The transverse-field Ising model on a 12-site fragment of the simple cubic lattice, at Γ = 1

With Pauli matrices on 12 sites, H = C − Γ Σ Xᵢ and C = Σ J ZᵢZⱼ over 16 bonds:
J = 1 on 1–2, 1–7, 2–8, 3–4, 3–5, 4–6, 5–6, 5–7, 5–11, 6–8, 6–12, 7–8, 7–9, 8–10, 9–10, 11–12
Bound the lowest energy E₀.

Bounds are rounded outwards (lower ones down, upper ones up), and the values g(b) are rounded down before they are summed. Errors come from the printed bounds.

C is least, −16, in 2 configurations, such as {2,3,6,7,10,11} down. So −16 − 12×1 = −28 ≤ E₀ ≤ −16. Give each site half of its bonds' energy, of size at most ½Σ|J|. Xᵢ anticommutes with that, so E₀ ≥ −8×√(1² + 1²) − 4×√(1² + 2²) ≥ −20.258.

No off-diagonal element is positive, so E₀ ≥ min Hψ/ψ over configurations, for any ψ > 0 (Barta). Take ψ = r^(C/2) with r = 0.677. If flipping site i raises C by 2bᵢ, then Hψ/ψ = Σ g(bᵢ) with g(b) = −b/2 − 0.677ᵇ, which is at least −2.211 at b = 4, −1.459 at 2, −1 at 0, −1.182 at −2, −2.761 at −4. The worst configuration at each value of C:
C | configurations | down spins of the worst | Hψ/ψ
−16 | 2 | {2,3,6,7,10,11} | 4g(4) + 8g(2) ≥ −20.516
−12 | 26 | {1,4,5,8,9} | 3g(4) + 7g(2) + g(0) + g(−2) ≥ −19.028
−8 | 204 | {2,3,6,10,11} | g(4) + 8g(2) + 2g(0) + g(−4) ≥ −18.644
−4 | 966 | {1,4,8,9} | g(4) + 6g(2) + 2g(0) + 2g(−2) + g(−4) ≥ −18.09
0 | 1700 | {1,8,9} | g(4) + 5g(2) + 5g(−2) + g(−4) ≥ −18.177
4 | 966 | {1,3,9} | 3g(2) + 4g(0) + 3g(−2) + 2g(−4) ≥ −17.445
8 | 204 | {1,9} | 2g(2) + 3g(0) + 4g(−2) + 3g(−4) ≥ −18.929
12 | 26 | {1} | g(2) + g(0) + 7g(−2) + 3g(−4) ≥ −19.016
16 | 2 | {} | 8g(−2) + 4g(−4) ≥ −20.5
So Barta's bound is E₀ ≥ −20.516.

The eigenvector certifies −18.52985 ≤ E₀ ≤ −18.52984. It has mean X ≈ 0.43, and weight ≈ 0.54 on the 2 minima of C. Optimized Barta and Rayleigh bounds, with sizes counted after symmetry, and errors from that upper end relative to the 2.52984 that it gains below −16:
  log ψ ∝ C (1 parameter): −20.506 (78%) and −17.930 (24%)
  a weight per bond (4 parameters): −20.021 (59%) and −18.088 (17%)
  + ZᵢZⱼ at distance 2 (8 parameters): −18.981 (18%) and −18.386 (5.7%)
  + all ZᵢZⱼ (12 parameters): −18.784 (10%) and −18.450 (3.2%)
  + any function of each bᵢ (14 parameters): −18.668 (5.5%) and −18.500 (1.2%)
Minimizing ⟨H⟩ subject only to ⟨O†O⟩ ≥ 0 needs no enumeration. It gives −18.856 (13%; 38 moments) with O spanned by 1 and single Paulis, −18.856 (13%; 69 moments) with bond ZZ too and −18.556 (1.0%; 350 moments, 0.2 s) with all bond strings.

The two simple lower bounds at other fields, each retuned:
Γ | anticommutation ≥ | r | Barta ≥ | E₀ ≤
0.25 | −16.31 | 0.46 | −16.47 | −16.15
3 | −39.73 | 0.8524 | −39.78 | −37.43
10 | −121.20 | 0.9514 | −121.21 | −120.40